Choosing operators to bound an ionization energy: one Si=N bond and one lone pair of the molecule CN=[SiH2] with its C–N–Si–H7 dihedral at 0°

The molecule CH₅NSi (SMILES CN=[SiH2]), with its C–N–Si–H7 dihedral at 0°. Bond lengths in Å: N–Si 1.60. We keep 6 electrons in 5 atom-centred combinations of RHF/6-31G* orbitals, and freeze the other 26. They are 1 = sp(N→Si), 2 = sp(Si→N), 3 = sp(N), 4 = p(N), 5 = p(Si).

Let a_p and b_p remove an up and a down electron from orbital p, and E_pq = a_p†a_q + b_p†b_q. Then H = Σ h_pq E_pq + ½ Σ (pq|rs) (E_pq E_rs − δ_qr E_ps) is defined by these rounded integrals, with h_pq = h_qp and (pq|rs) = (qp|rs) = (rs|pq). Any others are set to zero. That can drop small repulsion integrals, apart from their mean field, which we add to h. With that and the rounding, this H is only a model of the active space. Energies are in millihartree.
h11 = −3525, h22 = −2072, h33 = −3064, h44 = −3065, h55 = −1722, h12 = −496, h13 = −233, h23 = −112, h45 = −94
(11|11) = 912, (11|22) = 437, (11|33) = 600, (11|44) = 677, (11|55) = 316, (22|22) = 444, (22|33) = 343, (22|44) = 359, (22|55) = 364, (33|33) = 675, (33|44) = 592, (33|55) = 267, (44|44) = 687, (44|55) = 281, (55|55) = 374
(12|12) = 20, (13|13) = 49, (14|14) = 80, (15|15) = 2, (23|23) = 20, (24|24) = 11, (25|25) = 47, (34|34) = 58, (35|35) = 3, (45|45) = 7
(11|12) = 27, (11|13) = 36, (11|23) = −4, (11|45) = −5, (22|12) = 37, (22|13) = 11, (22|23) = −21, (22|45) = 10, (33|12) = 5, (33|13) = 48, (33|23) = 30, (33|45) = −9, (44|12) = 12, (44|13) = 30, (44|23) = 14, (44|45) = −10, (55|12) = 14, (55|13) = 9, (55|23) = −14
(12|13) = −2, (12|23) = −6, (12|45) = 7, (13|23) = 7, (14|24) = 12, (14|25) = 20, (14|34) = 35, (14|35) = −4, (15|24) = 3, (15|25) = 3, (24|25) = 16, (24|34) = 10, (25|34) = 10, (25|35) = −5, (34|35) = −3

Let E₁ be the lowest energy of this finite-basis H for 6 electrons with total spin 0 (sector 1), and E₂ that for 5 electrons with total spin 1/2 (sector 2), in the same orbitals. To bound E₂ − E₁ we need both energies from both sides. ⟨H⟩ is linear in the moments γ_pq = ⟨E_pq⟩ and Γ(pq|rs) = ⟨E_pq E_rs⟩ − δ_qr γ_ps, the spin-free one- and two-electron reduced density matrices (RDMs). As H is real, we can take the state to be real, with γ_pq = γ_qp and Γ(pq|rs) = Γ(rs|pq) = Γ(qp|sr). Minimizing ⟨H⟩ over all values of the moments that meet a chosen set of necessary conditions is a semidefinite program, and gives a lower bound (the variational 2-RDM method, or bootstrap).

Our operators are the excitations E_pq, the triplet excitations M_pq = √6 b_p†a_q, the singlet pairs S_pq = b_q a_p + b_p a_q, the triplet pairs T_pq = √6 a_q a_p, the hole pairs S† and T†, and c_p = √2 a_p and c†. The square roots only clear fractions. Averaging a state over all directions of its spin leaves γ and Γ unchanged, so we always do so, for trial states too. Then γ and Γ determine the averages of our operators' products. Normal ordering gives
⟨E_pq†E_rs⟩ = δ_pr γ_qs + Γ(qp|rs)
⟨M_pq†M_rs⟩ = 3δ_pr γ_qs − Γ(qp|rs) − 2Γ(qs|rp)
⟨S_pq†S_rs⟩ = Γ(pr|qs) + Γ(ps|qr)
⟨c_p†c_q⟩ = γ_pq
For holes, replace γ_pq by 2δ_pq − γ_pq, and add 2δ_pq w_rs + 2δ_rs w_pq − δ_ps w_rq − δ_rq w_ps to each Γ(pq|rs), where w = δ − γ.

The N-representability conditions that we impose are:
- Sum rules, two for the number of electrons and one for the total spin: in sector 1, Σ γ_pp = 6, Σ_r Γ(pq|rr) = 5γ_pq and Σ_r Γ(pr|rq) = −γ_pq, and in sector 2, Σ γ_pp = 5, Σ_r Γ(pq|rr) = 4γ_pq and Σ Γ(pq|qp) = −4.
- Box bounds: 0 ≤ γ_pp ≤ 2, 0 ≤ Γ(pp|qq) ≤ 4, and any other γ is within ±1 and Γ within ±2.
- ⟨A†A⟩ ≥ 0 for each single operator A above.
- The square O†O has ⟨O†O⟩ ≥ 0 for every real combination O of the operators in a chosen basis, so that their moment matrix ⟨A†B⟩ is positive semidefinite. It has a block for each type of operator, and the constant 1 counts as type E. Complete blocks give the P (S, T), Q (S†, T†) and G (E, M) conditions.

This H is small enough to diagonalize, so we do that first. To make a trial state for each sector, we take the main kets of its exact lowest state, and optimize and round their amplitudes. Each trial state, which we don't normalize, gives an upper bound. In its kets, pq creates the singlet pair a_p†b_q† + a_q†b_p†, pp creates a_p†b_p†, and a lone p creates a_p†.
ψ₁ = 100|11 33 45⟩ + 85|11 33 44⟩ + 77|12 33 44⟩ + 73|12 33 45⟩ + 53|22 33 44⟩ + 48|11 33 55⟩ + 37|22 33 45⟩ + 26|12 33 55⟩ + 11|22 33 55⟩ + 6|14 25 33⟩ − 5|11 22 33⟩ − 4|11 44 55⟩ + 3|11 23 45⟩ + 3|11 23 55⟩ − 3|13 22 45⟩ − 2|11 22 44⟩ − 2|11 22 45⟩ − 2|12 44 55⟩ − 2|13 22 55⟩ − 2|33 44 55⟩
Its energy is U₁ ≈ −11022.000, and its correlation energy, counted from the determinant of its most occupied natural orbitals, is 44. The orbitals hold 1.35, 0.65, 2.00, 1.27 and 0.74 electrons, each rounded separately.

ψ₂ = 200|11 44 3⟩ + 147|12 44 3⟩ + 112|11 45 3⟩ + 84|22 44 3⟩ − 81|33 44 1⟩ + 67|12 45 3⟩ − 57|33 44 2⟩ − 46|33 45 1⟩ + 29|22 45 3⟩ + 26|11 55 3⟩ − 25|33 45 2⟩ + 12|11 34 5⟩ + 12|12 55 3⟩ − 12|33 55 1⟩ + 7|12 34 5⟩ − 6|11 22 3⟩ + 5|14 25 3⟩ − 5|33 55 2⟩ + 4|11 45 2⟩ + 4|22 55 3⟩ + 3|22 34 5⟩ − 2|22 45 1⟩
Its energy is U₂ ≈ −10654.850. The orbitals hold 1.34, 0.55, 1.11, 1.68 and 0.32 electrons. We also solve each sector with complete blocks beforehand, and use those bounds and the exact energies to decide when to stop.

Each sector's gap is its U minus its lower bound, a gain is a rise of that bound, and the window on E₂ − E₁ is the sum of the two gaps. We use one basis for both sectors. We start with the operators that come nearest to annihilating ψ₁:
Block E: E31, E32, E34, E35
Block M: M31, M32, M33, M34, M35
Block S: S55
Block S†: S13†, S23†, S33†, S34†, S35†
Block T: T12, T45
Block T†: all but T14†, T15†, T24† and T25†
Block c†: c3†
The bounds are then −13857 and −13690.

At each step we look for single operators or groups of up to three that would rule out either sector's minimizer, and shortlist them by cheap estimates that use the trial states. We try each candidate by solving both sectors again, and keep the one that narrows the window most per operator. Those that we show or work through are picked afterwards: the winner, the best for each sector alone, and a sample that favours the better ones. We give each with the lowest eigenvalue that its block would have at each sector's minimizer. It can gain only where that is negative. Choices are made before rounding, and ties or very near ties are broken arbitrarily. Gains, losses and computed bounds follow from the rounded gaps, so a very small gain or loss shows as zero. Moments, matrix entries, weights and other diagnostics are each rounded from unrounded values, so they can disagree in the last digits, or show as zero when small. Numbers are computed in floating point unless they are called proved. Proved bounds are rounded outwards, and their differences come from the printed numbers. By the minimizer we mean the optimal moments, taken near their analytic centre if they aren't unique.

The dual solution is a certificate: it writes ⟨H⟩ as the bound plus nonnegative terms, such as weighted squares. A term's slack is its value in ψ, so the slacks add up to the gap and show where the bound, or ψ, falls short. In a tight certificate, an operator's square can therefore have a large weight only if the operator nearly annihilates ψ. A certificate's split into squares isn't unique, so squares that we quote in different places can come from different splits.

Step 1. The gaps are 2835 and 3035. We try 26 candidates, and show 6.
Sector 1. The off-diagonal moments that lower the minimizer's energy most, relative to ψ₁, are γ13 = 1 (−0.02 in ψ₁; coefficient −466 in ⟨H⟩, counting every term with this moment), γ23 = 1 (0.04 in ψ₁; coefficient −224 in ⟨H⟩), Γ(12|22) = −2 (0.28 in ψ₁; coefficient 74 in ⟨H⟩) and Γ(14|14) = −2 (−0.01 in ψ₁; coefficient 80 in ⟨H⟩).
Sector 2. Slack in each block or other part of the certificate, leaving out any that rounds to zero: box bounds 2788, single operators 210, E 5, M 13, S 1, S† 9, T† 8, c† 1.
Sector 2. Terms with most slack, taking at most one from each block: 80(2 + Γ(14|14)) has 159; 188(1 − γ23) has 156; 70(2 + Γ(14|34)) has 140.
The minimizer in sector 1 has Γ(14|34) = −2 (0.00 in ψ₁; coefficient 70 in ⟨H⟩), γ11 = 1.79, γ33 = 1.21, γ44 = 1, Γ(11|33) = 2.00, Γ(13|31) = −1.00 and Γ(44|44) = 0. For O = S13† + S44†,
⟨O†O⟩ = [2 − γ11 − γ33 + Γ(11|33) + Γ(13|31)] + [4 − 4γ44 + 2Γ(44|44)] + 4Γ(14|34) = 0.00 + 0.00 − 8.00 = −8.00, against 0.23 in ψ₁.
add | eigenvalue in sector 1 | in sector 2 | gain in sector 1 | in sector 2
E22 | −2.2 | −2.8 | 178 | 244
E55 | −2.2 | −2.8 | 158 | 168
M13, M23 | −13 | −13 | 449 | 596
M42, M43 | −13 | −13 | 355 | 389
M44 | −4.9 | −5.4 | 107 | 136
S44† | −6.8 | −6.9 | 296 | 296
We keep S44†, which puts a singlet pair into p(N).

Step 2. The gaps are 2539 and 2739. We try 26 candidates, and show 5.
Sector 1. Terms with most slack: 80(2 + Γ(14|14)) has 159; 70(2 + Γ(14|43)) has 141.
The minimizer in sector 2 has Γ(13|22) = 2 (0.07 in ψ₂; coefficient 22 in ⟨H⟩), Γ(13|31) = −2 (−0.71 in ψ₂; coefficient 49 in ⟨H⟩), γ11 = 2, γ22 = 0 and Γ(22|22) = 0. For O = E22 − E31,
⟨O†O⟩ = [γ22 + Γ(22|22)] + [γ11 + Γ(13|31)] − 2Γ(13|22) = 0.00 + 0.00 − 4.00 = −4.00, against 1.2 in ψ₂.
add | eigenvalue 1 | eigenvalue 2 | gain 1 | gain 2
E22 | −2.2 | −2.8 | 177 | 233
E33 | −1.9 | −1.5 | 131 | 211
E55 | −2.2 | −2.8 | 157 | 168
M24 | −4.9 | −4.7 | 122 | 119
S11† | −9.1 | −9.2 | 301 | 302
We keep S11†, which puts a singlet pair into sp(N→Si). The new certificate in sector 2 has S11† in the square of S11† + 0.35 S44† + 0.21 S33† + 0.17 S13† + …, with weight 57, and its cross terms with S11† supply all of the coefficient 80 of Γ(14|14) in ⟨H⟩.

Step 3. The gaps are 2238 and 2437. We try 25 candidates, and show 9.
The minimizer in sector 2 has Γ(13|44) = −2 (0.42 in ψ₂; coefficient 60 in ⟨H⟩) and Γ(14|43) = −2 (−0.20 in ψ₂; coefficient 70 in ⟨H⟩). For A = S14† and B = S34†,
⟨A†A⟩ = 2 − γ11 − γ44 + Γ(11|44) + Γ(14|41) = 0
⟨A†B⟩ = −γ13 + Γ(13|44) + Γ(14|43) = −5, ⟨B†B⟩ = 2 − γ33 − γ44 + Γ(33|44) + Γ(34|43) = 0
So O = A + B has ⟨O†O⟩ = −10, against 0.1 in ψ₂.
add | eigenvalue 1 | eigenvalue 2 | gain 1 | gain 2
E55 | −2.2 | −2.8 | 141 | 156
M13 | −6.3 | −6.7 | 94 | 254
S12† | −5.6 | −6.3 | 81 | 118
S14† | −4.0 | −5.0 | 197 | 238
S24† | −4.3 | −4.9 | 171 | 128
S45† | −6.6 | −6.7 | 57 | 82
T14† | −2.0 | −3.0 | 84 | 126
c1† | −0.54 | −1.0 | 66 | 205
c1†, c2† | −1.4 | −1.6 | 357 | 475
We keep S14†, which puts a singlet pair into sp(N→Si) and p(N).

Step 4. The gaps are 2041 and 2199. We try 25 candidates, and show 10.
Sector 1. Off the diagonal, the energy is lowered most by γ13 = 1 (−0.02 in ψ₁; coefficient −466 in ⟨H⟩), γ23 = 1 (0.04 in ψ₁; coefficient −224 in ⟨H⟩) and Γ(12|22) = −2 (0.28 in ψ₁; coefficient 74 in ⟨H⟩).
Sector 2. Off the diagonal, the energy is lowered most by γ13 = 1 (0.25 in ψ₂; coefficient −466 in ⟨H⟩), γ23 = 1 (0.17 in ψ₂; coefficient −224 in ⟨H⟩) and Γ(12|22) = −2 (0.22 in ψ₂; coefficient 74 in ⟨H⟩).
The minimizer in sector 2 has γ13 = 1 (0.25 in ψ₂; coefficient −466 in ⟨H⟩), γ23 = 1 (0.17 in ψ₂; coefficient −224 in ⟨H⟩), γ33 = 2 (1.11 in ψ₂), γ11 = 2, γ12 = 1 and γ22 = 0. For O = c1† + c3† + 0.6 c2†,
⟨O†O⟩ = [2 − γ11] + [2 − γ33] + 0.36[2 − γ22] − 2γ13 − 1.2γ12 − 1.2γ23 = 0.00 + 0.00 + 0.72 − 2.00 − 1.20 − 1.20 = −3.68, against 0.34 in ψ₂.
add | eigenvalue 1 | eigenvalue 2 | gain 1 | gain 2
E21, E44 | −4.0 | −4.3 | 193 | 266
E33 | −1.9 | −1.5 | 168 | 217
E44 | −2.1 | −2.4 | 97 | 155
M13 | −6.4 | −6.7 | 104 | 200
M23 | −8.2 | −6.5 | 134 | 128
S12† | −5.6 | −6.3 | 78 | 118
S12†, S22† | −13 | −12 | 354 | 386
S12†, S22†, S55† | −17 | −16 | 503 | 446
c1† | −0.57 | −1.0 | 76 | 172
c1†, c2† | −1.4 | −1.6 | 344 | 389
We keep E33, which counts the electrons in sp(N). The new certificate in sector 2 has E33 in the square of E32 + 0.91 E31 − 0.76 E33, with weight 62, and its cross terms with E33 supply −86 of the coefficient −466 of γ13 in ⟨H⟩.

Step 5. The gaps are 1873 and 1982. We try 23 candidates, and show 8.
Sector 1. Slack by part: box bounds 1414, single operators 209, E 173, S† 77.
Sector 2. Slack by part: box bounds 1621, single operators 119, E 66, M 108, S 1, S† 60, T† 7.
Sector 2. Terms with most slack: 828(1 − γ12) has 125; the square of M32 − 0.65 M33 + 0.39 M31 with weight 33 has 104.
The minimizer in sector 2 has Γ(12|22) = −2 (0.22 in ψ₂; coefficient 74 in ⟨H⟩) and Γ(14|24) = −2 (0.01 in ψ₂; coefficient 24 in ⟨H⟩). For A = S12†, B = S22† and C = S44†,
⟨A†A⟩ = 2 − γ11 − γ22 + Γ(11|22) + Γ(12|21) = 0
⟨A†B⟩ = −2γ12 + 2Γ(12|22) = −6, ⟨B†B⟩ = 4 − 4γ22 + 2Γ(22|22) = 2.39
⟨A†C⟩ = 2Γ(14|24) = −4, ⟨B†C⟩ = 2Γ(24|24) = −4, ⟨C†C⟩ = 4 − 4γ44 + 2Γ(44|44) = 0.02
So O = A + 0.9B + 0.9C has ⟨O†O⟩ = −23, against 0.3 in ψ₂.
add | eigenvalue 1 | eigenvalue 2 | gain 1 | gain 2
E23 | −2.1 | −2.0 | 69 | 69
M24 | −5.0 | −4.5 | 118 | 89
M42 | −6.0 | −5.9 | 39 | 39
S24, S34 | −3.3 | −3.6 | 100 | 69
S12† | −5.5 | −6.3 | 78 | 118
S12†, S22† | −12 | −12 | 344 | 372
S12†, S22†, S55† | −17 | −16 | 492 | 466
S22† | −8.2 | −7.1 | 152 | 134
We keep S12† and S22†. The operator S22† + 1.6 S12† puts an electron into the bonding combination of sp(Si→N) and sp(N→Si), φ2 + 1.6φ1 (where φ_p is orbital p), which already holds 1.88 electrons. So its square averages to only 0.30 in ψ₂, against 2.0 for S22† alone. The new certificate in sector 2 has S22† in the square of S12† + 0.73 S22† + 0.43 S11† + 0.43 S33† + …, with weight 16, and its cross terms with S22† supply 46 of the coefficient 74 of Γ(12|22) in ⟨H⟩.

Step 6. The gaps are 1529 and 1610. We try 22 candidates, and show 6.
Sector 1. Terms with most slack: the square of E32 − 0.96 E33 + 0.91 E31 with weight 44 has 160; 56(2 − Γ(23|55)) has 110; 47(2 + Γ(25|25)) has 94.
Sector 1. Off the diagonal, the energy is lowered most by γ23 = 0.78 (0.04 in ψ₁; coefficient −224 in ⟨H⟩), γ13 = 0.32 (−0.02 in ψ₁; coefficient −466 in ⟨H⟩), Γ(14|43) = −1.68 (0.01 in ψ₁; coefficient 70 in ⟨H⟩) and Γ(25|25) = −2 (−0.01 in ψ₁; coefficient 47 in ⟨H⟩).
Sector 2. Off the diagonal, the energy is lowered most by γ12 = 1 (0.85 in ψ₂; coefficient −992 in ⟨H⟩), γ23 = 0.71 (0.17 in ψ₂; coefficient −224 in ⟨H⟩) and γ13 = 0.51 (0.25 in ψ₂; coefficient −466 in ⟨H⟩).
The minimizer in sector 2 has Γ(34|35) = 2 (0.00 in ψ₂; coefficient −6 in ⟨H⟩) and Γ(15|24) = −2 (0.01 in ψ₂; coefficient 6 in ⟨H⟩). For A = S45†, B = S12† and C = S33†,
⟨A†A⟩ = 2 − γ44 − γ55 + Γ(44|55) + Γ(45|54) = 1.08
⟨A†B⟩ = Γ(14|25) + Γ(15|24) = −4, ⟨B†B⟩ = 2 − γ11 − γ22 + Γ(11|22) + Γ(12|21) = 0.23
⟨A†C⟩ = 2Γ(34|35) = 4, ⟨B†C⟩ = 2Γ(13|23) = 0.27, ⟨C†C⟩ = 4 − 4γ33 + 2Γ(33|33) = 0.32
So O = A + 0.8B − 0.8C has ⟨O†O⟩ = −12, against 1.2 in ψ₂.
add | eigenvalue 1 | eigenvalue 2 | gain 1 | gain 2
E12 | −1.7 | −1.6 | 108 | 203
E55 | −1.8 | −2.2 | 140 | 124
M42 | −6.0 | −5.9 | 40 | 38
M51, M52 | −10 | −12 | 67 | 70
M53 | −7.6 | −6.5 | 15 | 13
S45† | −7.8 | −8.3 | 196 | 200
We keep S45†, which puts a singlet pair into p(N) and p(Si).

Step 7. The gaps are 1333 and 1410. We try 22 candidates, and show 12.
Sector 2. Slack by part: box bounds 992, single operators 127, E 65, M 129, S 1, S† 88, T† 8.
Sector 2. Terms with most slack: the square of M32 − 0.62 M33 + 0.4 M31 with weight 42 has 129; 858(1 − γ12) has 129; 56(2 + Γ(23|44)) has 128.
The minimizer in sector 2 has Γ(14|52) = −2 (−0.32 in ψ₂; coefficient 40 in ⟨H⟩) and Γ(24|52) = −2 (−0.19 in ψ₂; coefficient 32 in ⟨H⟩). For A = M45, B = M12 and C = M22,
⟨A†A⟩ = 3γ55 − 2Γ(44|55) − Γ(45|54) = 0
⟨A†B⟩ = −Γ(12|54) − 2Γ(14|52) = 6, ⟨B†B⟩ = 3γ22 − 2Γ(11|22) − Γ(12|21) = 0.01
⟨A†C⟩ = −Γ(22|45) − 2Γ(24|52) = 6, ⟨B†C⟩ = −3Γ(12|22) = −3.08, ⟨C†C⟩ = 3γ22 − 3Γ(22|22) = 1.12
So O = A − 0.9B − 0.8C has ⟨O†O⟩ = −24, against 0.3 in ψ₂.
add | eigenvalue 1 | eigenvalue 2 | gain 1 | gain 2
E12 | −1.6 | −1.4 | 100 | 175
E14, E25, E52 | −4.9 | −5.6 | 274 | 290
E21 | −1.3 | −0.80 | 116 | 77
E24 | −1.4 | −1.6 | 40 | 32
E55 | −2.3 | −2.3 | 150 | 113
M12, M22, M45 | −12 | −12 | 490 | 527
M22 | −2.6 | −3.2 | 55 | 69
M24 | −4.1 | −4.4 | 109 | 88
M25 | −3.3 | −5.1 | 101 | 45
S24, S34 | −2.9 | −3.8 | 86 | 74
S24† | −4.2 | −4.7 | 179 | 124
S55† | −10 | −9.0 | 159 | 110
We keep M12, M22 and M45. The operator M22 + 1.6 M12 puts an electron into the bonding combination of sp(Si→N) and sp(N→Si), φ2 + 1.6φ1, which already holds 1.88 electrons. So its square averages to only 0.37 in ψ₂, against 1.3 for M22 alone. The new certificate in sector 2 has M22 in the square of M12 + 0.83 M22 + 0.46 M32 − 0.1 M45 + …, with weight 94, and its cross terms with M22 supply all of the coefficient 32 of Γ(24|52) in ⟨H⟩.

Step 8. The gaps are 843 and 883. We try 21 candidates, and show 9.
Sector 1. Slack by part: box bounds 557, single operators 224, M 8, S† 53, T† 1.
The minimizer in sector 1 has Γ(35|35) = −2 (−0.02 in ψ₁; coefficient 3 in ⟨H⟩), γ33 = 1.95, γ55 = 1.05, Γ(33|33) = 1.91 and Γ(55|55) = 0.11. For O = S33† + S55†,
⟨O†O⟩ = [4 − 4γ33 + 2Γ(33|33)] + [4 − 4γ55 + 2Γ(55|55)] + 4Γ(35|35) = 0.02 + 0.02 − 8.00 = −7.96, against 1.2 in ψ₁.
add | eigenvalue 1 | eigenvalue 2 | gain 1 | gain 2
E25, E52 | −3.4 | −3.3 | 134 | 107
E44 | −2.4 | −2.5 | 155 | 109
E44, E45 | −3.5 | −4.2 | 210 | 182
E55 | −2.4 | −2.1 | 149 | 108
M54 | −9.1 | −8.6 | 40 | 35
S22 | −3.7 | −4.0 | 86 | 94
S24, S34 | −3.1 | −3.6 | 88 | 70
S25, S35 | −3.4 | −3.3 | 109 | 39
S55† | −10 | −10 | 154 | 114
We keep S55†, which puts a singlet pair into p(Si). The new certificate in sector 1 has S55† in the square of S55† + 0.17 S22† + 0.11 S45† − 0.04 S23† + …, with weight 69, and its cross terms with S55† supply all of the coefficient 47 of Γ(25|25) in ⟨H⟩.

Step 9. The gaps are 689 and 769. We try 23 candidates, and show 8.
Sector 1. Terms with most slack: 48(2 − Γ(23|55)) has 94; the square of S55† + 0.21 S22† + 0.19 S44† + 0.16 S13† + … with weight 60 has 85; the square of T14† with weight 92 has 61.
Sector 1. Off the diagonal, the energy is lowered most by Γ(14|43) = −1.95 (0.01 in ψ₁; coefficient 70 in ⟨H⟩), γ12 = 1 (0.92 in ψ₁; coefficient −992 in ⟨H⟩), Γ(23|44) = −2 (0.03 in ψ₁; coefficient 28 in ⟨H⟩) and Γ(23|55) = 2 (0.04 in ψ₁; coefficient −28 in ⟨H⟩).
The minimizer in sector 1 has Γ(23|44) = −2 (0.03 in ψ₁; coefficient 28 in ⟨H⟩) and Γ(13|44) = 2 (−0.02 in ψ₁; coefficient 60 in ⟨H⟩). For A = E32, B = E44 and C = E31,
⟨A†A⟩ = γ22 + Γ(23|32) = 0.00
⟨A†B⟩ = Γ(23|44) = −2, ⟨B†B⟩ = γ44 + Γ(44|44) = 1.75
⟨A†C⟩ = γ12 + Γ(13|32) = 0.00, ⟨B†C⟩ = Γ(13|44) = 2, ⟨C†C⟩ = γ11 + Γ(13|31) = 0.11
So O = A + B − 0.9C has ⟨O†O⟩ = −5.8, against 2.0 in ψ₁.
add | eigenvalue 1 | eigenvalue 2 | gain 1 | gain 2
E24 | −1.7 | −1.3 | 54 | 26
E25 | −1.6 | −2.0 | 54 | 29
E44 | −2.4 | −2.2 | 153 | 122
E55 | −2.4 | −2.4 | 146 | 123
M55 | −5.3 | −8.2 | 180 | 51
S25, S35 | −3.4 | −3.8 | 108 | 39
S24† | −3.9 | −4.3 | 151 | 111
T14† | −3.8 | −3.7 | 51 | 45
We keep E44, which counts the electrons in p(N).

Step 10. The gaps are 536 and 647. We try 26 candidates, and show 9.
The minimizer in sector 1 has Γ(12|45) = −2 (0.71 in ψ₁; coefficient 14 in ⟨H⟩) and Γ(15|42) = −2 (−0.38 in ψ₁; coefficient 6 in ⟨H⟩). For A = S14† and B = S25†,
⟨A†A⟩ = 2 − γ11 − γ44 + Γ(11|44) + Γ(14|41) = 0.00
⟨A†B⟩ = Γ(12|45) + Γ(15|42) = −4, ⟨B†B⟩ = 2 − γ22 − γ55 + Γ(22|55) + Γ(25|52) = 0.22
So O = A + B has ⟨O†O⟩ = −7.8, against 1.6 in ψ₁.
add | eigenvalue 1 | eigenvalue 2 | gain 1 | gain 2
E24 | −1.6 | −1.1 | 44 | 20
E45 | −1.9 | −2.7 | 51 | 64
M11 | −1.6 | −1.2 | 58 | 7
M25 | −2.4 | −4.4 | 35 | 48
M55 | −3.8 | −7.3 | 127 | 69
S22 | −0.015 | −2.0 | 0 | 22
S24† | −2.1 | −2.9 | 88 | 86
S25† | −4.4 | −4.7 | 74 | 47
T24† | −2.5 | −2.3 | 65 | 31
We keep M55, which flips the spin in p(Si). To see why M45 and M55 go together, note that M45|11 33 55⟩ = −M55|11 33 45⟩. These kets have amplitudes 48 and 100 in ψ₁, so they cancel in M45 + 0.48 M55. Its square averages to 0.019 in ψ₁, against 0.34 for M45 alone. The new certificate in sector 1 has M55 in the square of M45 + 0.76 M55 + 0.23 M32 − 0.1 M22 + …, with weight 43, and its cross terms with M55 supply −15 of the coefficient −28 of Γ(23|55) in ⟨H⟩.

Step 11. The gaps are 409 and 578. We try 26 candidates, and show 7.
Sector 1. Terms with most slack: the square of T14† with weight 96 has 63; the square of S55† + 0.9 S22† + 0.55 S12† + 0.33 S11† + … with weight 41 has 57.
Sector 1. Off the diagonal, the energy is lowered most by γ12 = 1.00 (0.92 in ψ₁; coefficient −992 in ⟨H⟩), Γ(12|45) = −2 (0.71 in ψ₁; coefficient 14 in ⟨H⟩) and Γ(12|55) = −0.66 (0.65 in ψ₁; coefficient 28 in ⟨H⟩).
The minimizer in sector 2 has Γ(24|43) = −2 (−0.14 in ψ₂; coefficient 20 in ⟨H⟩), γ22 = 0.54, γ44 = 1.16, Γ(22|33) = 0.77, Γ(23|32) = −0.14, Γ(23|44) = −0.60 and Γ(44|44) = 0.87. For O = M32 − 0.9 M44,
⟨O†O⟩ = [3γ22 − 2Γ(22|33) − Γ(23|32)] + 0.81[3γ44 − 3Γ(44|44)] + 1.8[Γ(23|44) + 2Γ(24|43)] = 0.22 + 0.70 − 8.28 = −7.36, against 1.5 in ψ₂.
add | eigenvalue 1 | eigenvalue 2 | gain 1 | gain 2
E11, E21, E45 | −3.5 | −4.1 | 120 | 129
M21 | −5.2 | −4.9 | 64 | 52
M24, M25, M52 | −4.1 | −7.4 | 56 | 116
M25 | −1.6 | −2.0 | 14 | 18
M42, M51 | −6.0 | −5.2 | 39 | 36
M44 | −1.8 | −4.7 | 48 | 76
S24† | −1.0 | −2.6 | 40 | 78
We keep M44, which flips the spin in p(N). The sum M44 + M55 is √6 times the spin-lowering operator of p(N) and p(Si) together, whose spins largely cancel: its square averages to 0.025 in ψ₂, against 0.92 for M44 alone. The new certificate in sector 2 has M44 in the square of M12 + 0.83 M32 + 0.79 M22 − 0.32 M55 − 0.18 M44 + …, with weight 33, and its cross terms with M44 supply all of the coefficient 20 of Γ(24|43) in ⟨H⟩.

Step 12. The gaps are 361 and 502. We try 23 candidates, and show 5.
Sector 2. Slack by part: box bounds 233, single operators 32, E 22, M 32, S 1, S† 114, T† 68.
Sector 2. Terms with most slack: the square of S55† + 0.92 S22† + 0.83 S11† + 0.36 S45† + … with weight 15 has 66; the square of T23† − 0.54 T12† − 0.26 T13† − 0.1 T45† with weight 33 has 56; 241(1 − γ12) has 36.
Sector 2. Off the diagonal, the energy is lowered most by γ12 = 1 (0.85 in ψ₂; coefficient −992 in ⟨H⟩), γ45 = 1 (0.71 in ψ₂; coefficient −188 in ⟨H⟩) and Γ(25|25) = −0.99 (0.00 in ψ₂; coefficient 47 in ⟨H⟩).
The minimizer in sector 2 has Γ(23|45) = 2 (0.13 in ψ₂; coefficient 0 in ⟨H⟩), γ22 = 0.54, γ55 = 0.45, Γ(23|32) = −0.37 and Γ(45|54) = 0.30. For O = E32 − 0.9 E45,
⟨O†O⟩ = [γ22 + Γ(23|32)] + 0.81[γ55 + Γ(45|54)] − 1.8Γ(23|45) = 0.17 + 0.61 − 3.60 = −2.82, against 0.52 in ψ₂.
add | eigenvalue 1 | eigenvalue 2 | gain 1 | gain 2
E11 | −0.31 | −0.17 | 17 | 1
E21, E45 | −2.9 | −3.7 | 66 | 110
E45 | −1.6 | −2.2 | 20 | 56
M25, M51, M52 | −2.9 | −5.9 | 55 | 81
M54 | −6.6 | −6.7 | 27 | 41
We keep E21 and E45.

With 16 operators added, the gaps are 294.5 and 392. We stop here to keep the program small. Complete blocks would leave 1.372 and 5.25. This is what each of the earlier choices is now worth:
operators | loss in sector 1 if removed | in sector 2
S44† | 523 | 535
S11† | 310 | 491
S14† | 7 | 40
E33 | 11 | 41
S12†, S22† | 642 | 678
S45† | 267 | 231
M12, M22, M45 | 419 | 474
S55† | 198 | 125
E44 | 97 | 143
M55 | 60 | 50
M44 | 27 | 75

The sum-of-squares certificate for the conditions that we chose, rounded to rational numbers and verified in exact arithmetic, proves E₁ ≥ −11316.6. These are some of its main squares:
weight | operator | slack
229 | S12† + 0.88 S22† + 0.29 S23† + 0.08 S11† + … | 15
161 | M12 + 0.73 M22 + 0.14 M32 − 0.14 M33 + … | 9
100 | S55† + 0.48 S45† + 0.1 S22† − 0.03 S23† + … | 39
47 | M45 + 0.69 M55 − 0.08 M31 + … | 7
The operator S12† + 0.7 S22† puts an electron into the bonding combination of sp(N→Si) and sp(Si→N), φ1 + 0.7φ2, which already holds 1.98 electrons. So its square averages to only 0.022 in ψ₁, against 1.0 for S12† alone.

The sum-of-squares certificate for the conditions that we chose, rounded to rational numbers and verified in exact arithmetic, proves E₂ ≥ −11047. These are some of its main squares:
weight | operator | slack
164 | S12† + 0.63 S22† + 0.34 S23† + 0.07 S45† + … | 3
96 | M12 + 0.63 M22 + 0.33 M32 + 0.11 M31 + … | 4
29 | S55† + 0.62 S45† + 0.37 S22† − 0.11 S23† + … | 50
26 | M32 − 0.21 M33 + 0.2 M22 + 0.14 M55 + … | 18
The operator S12† + 0.6 S22† puts an electron into the bonding combination of sp(N→Si) and sp(Si→N), φ1 + 0.6φ2, which already holds 1.88 electrons. So its square averages to only 0.12 in ψ₂, against 0.91 for S12† alone.

With the trial states, we have proved −11317 ≤ E₁ ≤ −11021 and −11047 ≤ E₂ ≤ −10654, and so −26 ≤ E₂ − E₁ ≤ 663. That doesn't decide which is lower. This holds for this rounded H, and is not a bound for the real molecule. Our earlier diagonalization gave E₂ − E₁ ≈ 367.